An exotic atom with one τ⁻ and two μ⁻ around a charge 4

One τ⁻ and two μ⁻, with masses rounded to 17 and 1, move in the continuum around a fixed point charge, with Coulomb forces alone: H = Σ (pᵢ²/(2mᵢ) − 4/rᵢ) + Σ 1/rᵢⱼ. The μ⁻ are spin-½ fermions. Bound the lowest energy E.

Final and intermediate bounds are rounded outwards (lower ones down, upper ones up). Gaps come from the printed bounds.

1. No repulsion. The 1s orbitals have exponents 68 and 4 and energies −136 and −8, so E ≥ −136 − 2·8 = −152.

2. Pair projections. By Cauchy–Schwarz, 1/rᵢⱼ is at least 1/⟨rᵢⱼ⟩ times the projector on both being in 1s. For 1s exponents a and b, ⟨r⟩ = 3/(2a) + 3/(2b) − (3a² + 7ab + 3b²)/(2(a + b)³). With lengths in units of 1/4:
τ⁻μ⁻: ⟨r⟩ = 3/34 + 3/2 − (3·17² + 7·17 + 3·1²)/(2·18³) ≤ 1.504, and 4/1.504 ≥ 2.659
μ⁻μ⁻: ⟨r⟩ = 35/16 ≤ 2.188, and 4/2.188 ≥ 1.828
Leaving 1s costs at least 102 for τ⁻ and 6 for μ⁻. The projectors commute, so it's enough to list the extra energy by how many of each species stay in 1s:
(1, 2): 2·2.659 + 1.828 = 7.146
(1, 1): 6 + 2.659 = 8.659
(0, 2): 102 + 1.828 = 103.828
In all other cases the excitations alone cost more than the first row. The least is at (1, 2), so E ≥ −152 + 7.146 ≥ −144.86.

3. A trial state. The orbital e^(−ar) has ⟨p²⟩ = a² and ⟨1/r⟩ = a, and repels e^(−br) by ab(a² + 3ab + b²)/(a + b)³. Use e^(−68r) for τ⁻ and e^(−2.7r) for μ⁻, with opposite spins for the two μ⁻.
τ⁻: 68²/34 − 4·68 = −136
μ⁻: 2.7²/2 − 4·2.7 ≤ −7.15
τ⁻μ⁻: ⟨1/r⟩ = 68·2.7·(68² + 3·68·2.7 + 2.7²)/70.7³ ≤ 2.693
μ⁻μ⁻: ⟨1/r⟩ = 5·2.7/8 ≤ 1.688
E ≤ −136 − 2·7.15 + 2·2.693 + 1.688 ≤ −143.22.

Result: −144.86 ≤ E ≤ −143.22. The gap is 18.7% of the trial energy's rise above step 1, 8.78. The trial orbitals correspond to charges of about 4.00 for τ⁻ and 2.70 for μ⁻.

Second case. One τ⁻ and two μ⁻, with masses rounded to 17 and 1, move in the continuum around a fixed point charge, with Coulomb forces alone: H = Σ (pᵢ²/(2mᵢ) − 12/rᵢ) + Σ 1/rᵢⱼ.

1. No repulsion. The 1s orbitals have exponents 204 and 12 and energies −1224 and −72, so E ≥ −1224 − 2·72 = −1368.

2. Pair projections. With lengths in units of 1/12:
τ⁻μ⁻: ⟨r⟩ = 3/34 + 3/2 − (3·17² + 7·17 + 3·1²)/(2·18³) ≤ 1.504, and 12/1.504 ≥ 7.978
μ⁻μ⁻: ⟨r⟩ = 35/16 ≤ 2.188, and 12/2.188 ≥ 5.484
Leaving 1s costs at least 918 for τ⁻ and 54 for μ⁻.
(1, 2): 2·7.978 + 5.484 = 21.44
(1, 1): 54 + 7.978 = 61.978
(0, 2): 918 + 5.484 = 923.484
In all other cases the excitations alone cost more than the first row. The least is at (1, 2), so E ≥ −1368 + 21.44 = −1346.56.

3. A trial state. Use e^(−204r) for τ⁻ and e^(−10.7r) for μ⁻, with opposite spins for the two μ⁻.
τ⁻: 204²/34 − 12·204 = −1224
μ⁻: 10.7²/2 − 12·10.7 ≤ −71.15
τ⁻μ⁻: ⟨1/r⟩ = 204·10.7·(204² + 3·204·10.7 + 10.7²)/214.7³ ≤ 10.649
μ⁻μ⁻: ⟨1/r⟩ = 5·10.7/8 ≤ 6.688
E ≤ −1224 − 2·71.15 + 2·10.649 + 6.688 ≤ −1338.31.

Result: −1346.56 ≤ E ≤ −1338.31. The gap is 27.8% of the trial energy's rise above step 1, 29.69. The trial orbitals correspond to charges of about 12.0 for τ⁻ and 10.7 for μ⁻. Each particle outside 1s adds at least 40.5 in step 2, where (1, 1) is the cheapest of all cases, so their mean number in the ground state is at most 8.25/40.5 ≤ 0.21.

Third case. Two τ⁻ and one μ⁻, with masses rounded to 17 and 1, move in the continuum around a fixed point charge, with Coulomb forces alone: H = Σ (pᵢ²/(2mᵢ) − 4/rᵢ) + Σ 1/rᵢⱼ. The τ⁻ are spin-½ fermions.

1. No repulsion. The 1s orbitals have exponents 68 and 4 and energies −136 and −8, so E ≥ −2·136 − 8 = −280.

2. Pair projections. With lengths in units of 1/4:
τ⁻τ⁻: ⟨r⟩ = 35/(16·17) ≤ 0.1287, and 4/0.1287 ≥ 31.080
τ⁻μ⁻: ⟨r⟩ = 3/34 + 3/2 − (3·17² + 7·17 + 3·1²)/(2·18³) ≤ 1.504, and 4/1.504 ≥ 2.659
Leaving 1s costs at least 102 for τ⁻ and 6 for μ⁻.
(2, 1): 31.080 + 2·2.659 = 36.398
(2, 0): 6 + 31.080 = 37.08
(1, 1): 102 + 2.659 = 104.659
In all other cases the excitations alone cost more than the first row. The least is at (2, 1), so E ≥ −280 + 36.398 ≥ −243.61.

3. A trial state. Use e^(−63r) for τ⁻ and e^(−2r) for μ⁻, with opposite spins for the two τ⁻.
τ⁻: 63²/34 − 4·63 ≤ −135.26
μ⁻: 2²/2 − 4·2 = −6
τ⁻τ⁻: ⟨1/r⟩ = 5·63/8 = 39.375
τ⁻μ⁻: ⟨1/r⟩ = 63·2·(63² + 3·63·2 + 2²)/65³ ≤ 1.997
E ≤ −2·135.26 − 6 + 39.375 + 2·1.997 ≤ −233.15.

Result: −243.61 ≤ E ≤ −233.15. The gap is 22.3% of the trial energy's rise above step 1, 46.85. The trial orbitals correspond to charges of about 3.71 for τ⁻ and 2.00 for μ⁻.

Fourth case. Two τ⁻ and one μ⁻, with masses rounded to 17 and 1, move in the continuum around a fixed point charge, with Coulomb forces alone: H = Σ (pᵢ²/(2mᵢ) − 8/rᵢ) + Σ 1/rᵢⱼ. The τ⁻ are spin-½ fermions.

1. No repulsion. The 1s orbitals have exponents 136 and 8 and energies −544 and −32, so E ≥ −2·544 − 32 = −1120.

2. Pair projections. With lengths in units of 1/8:
τ⁻τ⁻: ⟨r⟩ = 35/(16·17) ≤ 0.1287, and 8/0.1287 ≥ 62.16
τ⁻μ⁻: ⟨r⟩ = 3/34 + 3/2 − (3·17² + 7·17 + 3·1²)/(2·18³) ≤ 1.504, and 8/1.504 ≥ 5.31
Leaving 1s costs at least 408 for τ⁻ and 24 for μ⁻.
(2, 1): 62.16 + 2·5.31 = 72.78
(2, 0): 24 + 62.16 = 86.16
(1, 1): 408 + 5.31 = 413.31
In all other cases the excitations alone cost more than the first row. The least is at (2, 1), so E ≥ −1120 + 72.78 ≥ −1047.3.

3. A trial state. Use e^(−130r) for τ⁻ and e^(−6r) for μ⁻, with opposite spins for the two τ⁻.
τ⁻: 130²/34 − 8·130 ≤ −542.9
μ⁻: 6²/2 − 8·6 = −30
τ⁻τ⁻: ⟨1/r⟩ = 5·130/8 = 81.25
τ⁻μ⁻: ⟨1/r⟩ = 130·6·(130² + 3·130·6 + 6²)/136³ ≤ 5.98
E ≤ −2·542.9 − 30 + 81.25 + 2·5.98 ≤ −1022.5.

Result: −1047.3 ≤ E ≤ −1022.5. The gap is 25.4% of the trial energy's rise above step 1, 97.5. The trial orbitals correspond to charges of about 7.65 for τ⁻ and 6.00 for μ⁻.